Is there a gap in a qutrit chain with the moves 011 ↔ 020 and 022 ↔ 202 ↔ 220?

Each site of an infinite chain has the states |0⟩, |1⟩, |2⟩, and H = Σhᵢ, where hᵢ acts on 3 consecutive sites as P₁ + P₂ + 2P₃, with orthogonal projectors on
P₁: 2|011⟩ − 3|020⟩
P₂: 2|022⟩ + |202⟩ − |220⟩
P₃: the span of |110⟩, |210⟩
Bound Δ, the infimum of the positive spectrum over all finite defects and domain walls between zero-energy states.

All bounds are rounded outwards (lower ones down, upper ones up).

The moves conserve the count N(1) + 2N(2). Up to period 3, the repeating patterns on which no term acts are 0, 1, 2, 01, 12, 001, 012, 112 and 122.

On 4 sites, h₁+h₂ splits the strings on which it acts into connected classes. Those with the lowest nonzero levels are:
0011 0020 (and 2 more with this spectrum): [[4,−6], [−6,9]]/13, eigenvalues 0, 1
0022 0112 0202 0220 2011 2020 2200: [[52,0,26,−26,0,0,0], [0,24,−36,0,0,0,0], [26,−36,67,−13,0,0,0], [−26,0,−13,65,0,26,−26], [0,0,0,0,24,−36,0], [0,0,0,26,−36,67,−13], [0,0,0,−26,0,−13,13]]/78, characteristic polynomial x³(78x² − 130x + 43)(78x² − 182x + 95), eigenvalues 0 (×3), (65 − √871)/78, (91 − √871)/78, (65 + √871)/78, (91 + √871)/78
0110 0200: [[30,−6], [−6,9]]/13, characteristic polynomial 13x² − 39x + 18, eigenvalues (39 − 3√65)/26, (39 + 3√65)/26
0222 2022 2202 2220: [[4,2,−2,0], [2,5,1,−2], [−2,1,2,−1], [0,−2,−1,1]]/6, eigenvalues 0 (×2), 5/6, 7/6

On 5 sites, h₁+h₂+h₃ has these lowest classes:
the 12 strings connected to 00022: eigenvalues 0 (×3), 0.163, 0.305, 0.502, 0.790, …
00221 01121 02021 02201 20111 20201 22001 (and 1 more with this spectrum): [[52,0,26,−26,0,0,0], [0,24,−36,0,0,0,0], [26,−36,67,−13,0,0,0], [−26,0,−13,65,0,26,−26], [0,0,0,0,24,−36,0], [0,0,0,26,−36,67,−13], [0,0,0,−26,0,−13,13]]/78, characteristic polynomial x³(78x² − 130x + 43)(78x² − 182x + 95), eigenvalues 0 (×3), (65 − √871)/78, (91 − √871)/78, (65 + √871)/78, (91 + √871)/78
the 15 strings connected to 00222: eigenvalues 0 (×5), 0.128, 0.399, 0.453, 0.575, …
02210 20210 22010: [[16,2,−2], [2,13,−1], [−2,−1,1]]/6, characteristic polynomial (x − 2)(3x² − 9x + 1), eigenvalues (9 − √69)/6, 2, (9 + √69)/6
02222 20222 22022 22202 22220: [[4,2,−2,0,0], [2,5,1,−2,0], [−2,1,6,1,−2], [0,−2,1,2,−1], [0,0,−2,−1,1]]/6, characteristic polynomial x²(3x − 4)(18x² − 30x + 11), eigenvalues 0 (×2), (5 − √3)/6, (5 + √3)/6, 4/3
11022 11202 11220 (and 1 more with this spectrum): [[16,2,−2], [2,1,−1], [−2,−1,1]]/6, characteristic polynomial x(3x² − 9x + 2), eigenvalues 0, (9 − √57)/6, (9 + √57)/6

Lower bounds. Let εₘ be the least nonzero level of m consecutive terms with open ends. Terms more than 2 apart commute, so their products are ≥ 0, and ‖h‖ ≤ 2. Squaring the block and adding its translates, as Knabe did, then gives Δ ≥ (mεₘ − 2² × 2)/(m − 2), which no length below makes positive. A semidefinite program also looks for a γ for which H² − γH splits into positive m-term pieces and positive distant products, so Δ ≥ γ.
m | largest matrix | εₘ ≥ | in the class of | unknowns in the program | γ | seconds
3 | 15 | 0.1155 | 02210 | 32 | fails (≈ −1.0) | 0.05
4 | 39 | 0.0154 | 000222 | 217 | fails (≈ −1.0) | 0.1
5 | 81 | 0.00456 | 0002210 | – | not run | 0.1
6 | 200 | 0.000646 | 00002222 | – | not run | 0.3

Upper bounds. H maps a finite defect in such patterns only to other shapes and positions of it, and any positive level among these is at least Δ (z is the Bloch phase per step, tried at ±1). A search of hundreds of defects for low levels gave these examples:
- …111 000… cannot move. On it H = 2.
- …000 2 000… and …000 11 000… form a closed class, which stays in place. On it 13H = [[9,−6], [−6,30]]. Here the lowest level is (39 − 3√65)/26 ≤ 0.5698.
- …222 0 222… only hops, in steps of 1. On it 6H = 6 + z + z⁻¹ − 2z² − 2z⁻². Its rank is 0 at z = −1 but 1 at z = 1. So a band rises continuously from zero, as about 1.5 times the squared change in wave number.

Hence Δ = 0, and no block of any length could give a positive bound.